A spin-5 Bose gas with collision energies 0, 8, 3, 8, 7, 2: bounds for all particle numbers

N bosons of spin f = 5 share one spatial mode, so each has 11 states. With n_F the number of pairs of total spin F = 0, 2, 4, 6, 8, 10,
H = 8 n₂ + 3 n₄ + 8 n₆ + 7 n₈ + 2 n₁₀.
Bound the ground-state energy E_N for every N, and the energy per pair e = lim 2E_N/N².

After allowing for any numerical error, bounds are rounded outwards (lower ones down, upper ones up), and the certificate's constant and x_F terms down. Gaps and percentages come from the printed numbers.

The energy per pair is linear in the fractions x_F of pairs with each F, and any condensate bounds it from above. In one Zeeman state the x_F are squared Clebsch–Gordan coefficients, and the energies are about 2 for |5⟩, 4.368 for |4⟩, 5.240 for |3⟩, 4.343 for |2⟩, 5.015 for |1⟩ and 4.401 for |0⟩. The lowest has x = (0, 0, 0, 0, 0, 1). Among all superpositions of two Zeeman states, the following have the two lowest interior minima. The state √p |4⟩ + √(1 − p) |3⟩ has (83/19) p² + (8462/1615) (1 − p)² + (116/19) p(1 − p), which is at most 3.87416 at p = 0.624. The state √p |3⟩ + √(1 − p) |1⟩ has at most (8462/1615) p² + 5.014701 (1 − p)² + 5.947945 p(1 − p), which is at most 4.04764 at p = 0.474. A search over all 11 amplitudes finds nothing below the best of these, so e ≤ 2.00000, with x ≈ (0, 0, 0, 0, 0, 1.000).

For k = 1, …, 10, the rank-k multipole's square, N + 2 Σ R_k(F) n_F with the 6j symbol R_k(F) = 11{5 5 F; 5 5 k}, isn't negative. So G_k = Σ R_k(F) x_F ≥ −1/(N − 1), which tends to 0. Minimizing over the x_F under such conditions bounds e from below. Start from e ≥ 0 at x₀ = 1, and each time impose the violated one that gains most. Only the closest runners-up are named, and bounds come from the unrounded minima.
1. G₉ = (−16796 x₀ + 1938 x₂ + 7752 x₄ + 2109 x₆ + 134 x₈ + x₁₀)/16796 is −1 there. Imposing G₉ ≥ 0 gives e ≥ 1.99988, at x₀ ≈ 0.0001 and x₁₀ ≈ 0.9999. In its place, G₇ (which was −1.0) would give 1.99248, G₅ (which was −1.0) would give 1.89090 and G₃ (which was −1.0) would give 1.50413.
All 10 now hold. As Σ x_F = 1,
8 x₂ + 3 x₄ + 8 x₆ + 7 x₈ + 2 x₁₀ ≥ 1.99988 + 2 G₉ + 0.00012 x₀ + 5.76935 x₂ + 0.077043 x₄ + 5.748988 x₆ + 4.984163 x₈,
so for every N, 1.99988 N(N − 1) − 2 N ≤ 2E_N ≤ 2 N(N − 1). This certificate is rounded.

Unrounded, the best condensate has, for k ≤ 8, G₁ ≈ 0.83, G₂ ≈ 0.58, G₃ ≈ 0.33, G₄ ≈ 0.15, G₅ ≈ 0.058, G₆ ≈ 0.017, G₇ ≈ 0.0038, G₈ ≈ 0.00060. Its excess of 0.00012 over 1.99988 comes from the certificate's terms (multiplier times value in the unrounded state), led by 2·5.95×10⁻⁵ for G₉ (99%). The other 1% is rounding.

Any q of the bosons have at least the q-particle ground energy, so that energy per pair also bounds e. It can be taken for the plain H, or after subtracting the best multiples of the G_k.
q | levels | e ≥, plain | e ≥, with G_k | gap | time
2 | 6 | 0.00000 | 1.99988 | 0.0040% | <1 ms
3 | 18 | 1.99999 | 1.99999 | 0.00033% | 30 ms
4 | 55 | 1.99999 | 1.99999 | 0.00033% | 50 ms
6 | 338 | 1.99999 | 1.99999 | 0.00033% | 0.1 s
Gaps are shares of 166/33 − 2.00000, the gain over the mean pair energy. So 1.99999 ≤ e ≤ 2.00000, with the lower bound from the row q = 3, whose own certificate isn't printed.

At finite N, the bounds on E_N are:
N | ≥ (same certificate) | ≥ (linear program at this N) | ≤ (diagonalization) | ≤ (condensate)
5 | 14.9 | 14.9 | 20.0 | 20.0
6 | 23.9 | 23.9 | 30.0 | 30.0
8 | 47.9 | 47.9 | 56.0 | 56.0
9 | 62.9 | 62.9 | 72.0 | 72.0
12 | 119.9 | 119.9 | 132.0 | 132.0